Closed-walk bounds for the Γ-matrix Kitaev model on the doubly decorated CdSO₄ net, K = (1, 1, 1, 1)

Spins 3/2, each with five anticommuting Hermitian matrices Γ that square to 1, sit on the infinite CdSO₄ net with two extra sites in a row on every bond. Its 3D cell has ten sites (A1, A2, B1 to B4, C1 to C4), and B2(1,0,0) is B2 shifted by (1,0,0) cells. Each cell's twelve bonds form four symmetry classes:
class 1, K₁ = 1: A1–B1, A1–B2, A2–B3, A2–B4 (making three-site paths)
class 2, K₂ = 1: B1–B2(1,0,0), B3–B4(0,1,0) (making dimers)
class 3, K₃ = 1: A1–C1, A1–C2, A2–C3, A2–C4 (making three-site paths)
class 4, K₄ = 1: C1–C4(0,0,1), C2–C3 (making dimers)
A site uses a different Γ for each of its bonds in H = Σ K ΓᵢΓⱼ. Bound the ground-state energy per site, e, without assuming a flux sector.

Bounds are rounded outwards (lower ones down, upper ones up). Gaps come from the printed bounds.

Kitaev's mapping turns H into free Majorana fermions with conserved bond signs uᵢⱼ = −uⱼᵢ = ±1. For the best signs, e = −⟨|ε|⟩/2, averaged over the eigenvalues ε of Mᵢⱼ = iKuᵢⱼ. Row sums show |ε| ≤ 4. The moments μₙ = ⟨εⁿ⟩ count closed walks, and odd loops cancel against their reverses. Let w₁ be the mean product of iu around these loops, from −1 (π flux) to 1:
w₁: A1–C1–C4(0,0,1)–A2(0,0,1)–B3(0,0,1)–B4(0,1,1)–A2(0,1,1)–C4(0,1,1)–C1(0,1,0)–A1(0,1,0)–C2(0,1,0)–C3(0,1,0)–A2(0,1,0)–B4(0,1,0)–B3–A2–C3–C2, two 18-site loops a cell
With ΣK² = 4 at A1, 2 at B1 and 2 at C1,
  μ₂ = 12/5
  μ₄ = 52/5
  μ₆ = 264/5
  μ₈ = 1412/5
  μ₁₀ = 7752/5
  μ₁₂ = 43336/5
  μ₁₄ = 245712/5
  μ₁₆ = 1409252/5
  μ₁₈ = 8159448/5 + (36/5)w₁
  μ₂₀ = 47616952/5 + 240w₁

Cauchy–Schwarz gives e ≥ −√μ₂/2 ≥ −0.7746. An even polynomial that touches t = |ε| from above at 1 and 5/2 uses more:
  1475 + 2211t² − 272t⁴ + 16t⁶ − 3430t = (t − 1)²(2t − 5)²(59 + 28t + 4t²) ≥ 0.
Averaging gives 3430⟨|ε|⟩ ≤ 23987/5 for any flux. So e ≥ −23987/34300 > −0.6994.

For a trial sector, take u = 1 along each bond as listed, but −1 on A1–B1, B3–B4(0,1,0), C1–C4(0,0,1) and A2(0,1,0)–C3(0,1,0), repeated by (1,0,0), (0,2,0) and (0,0,1). Then w₁ = 1, and this sector has μ₄ = 52/5 and μ₆ = 264/5. Hölder's inequality gives e ≤ −√(μ₂³/μ₄)/2 ≤ −0.5764, and polynomials under |ε| of degree 8, 12, 16, 20 and 32 give −0.6478, −0.6672, −0.6696, −0.6727 and −0.6768. An uncertified band sum is −0.6790.

Any even polynomial above |ε| on [0, 4] bounds e from below once every loop is given its worst flux. A linear program picks one of each degree, and Sturm's theorem checks it. The last two columns describe the uncertified optimum.
degree | loop types | e ≥ | relative gap to −0.6768 | touches at t | w₁
2 | 0 | −0.7746 | 14% | 1.5 | –
4 | 0 | −0.7489 | 11% | 1.4, 4.0 | –
6 | 0 | −0.6958 | 2.8% | 0.9, 2.3 | –
8 | 0 | −0.6941 | 2.6% | 0.9, 2.3, 4.0 | –
10 | 0 | −0.6885 | 1.7% | 0.7, 1.8, 2.4 | –
12 | 0 | −0.6880 | 1.7% | 0.7, 1.7, 2.4, 4.0 | –
14 | 0 | −0.6833 | 0.96% | 0.5, 1.1, 2.1, 2.4 | –
16 | 0 | −0.6828 | 0.89% | 0.5, 1.1, 2.1, 2.4 | –
18 | 1 | −0.6807 | 0.58% | 0.3, 1.0, 1.9, 2.3, 2.5 | 1
20 | 1 | −0.6806 | 0.56% | 0.3, 1.0, 1.9, 2.3, 2.5 | 1

The best lower bound is the table's entry for degree 20, from a separate polynomial that isn't printed. So −0.6806 ≤ e ≤ −0.6768. The 0.0038 between the bounds is too wide for this energy argument to fix the sign of w₁.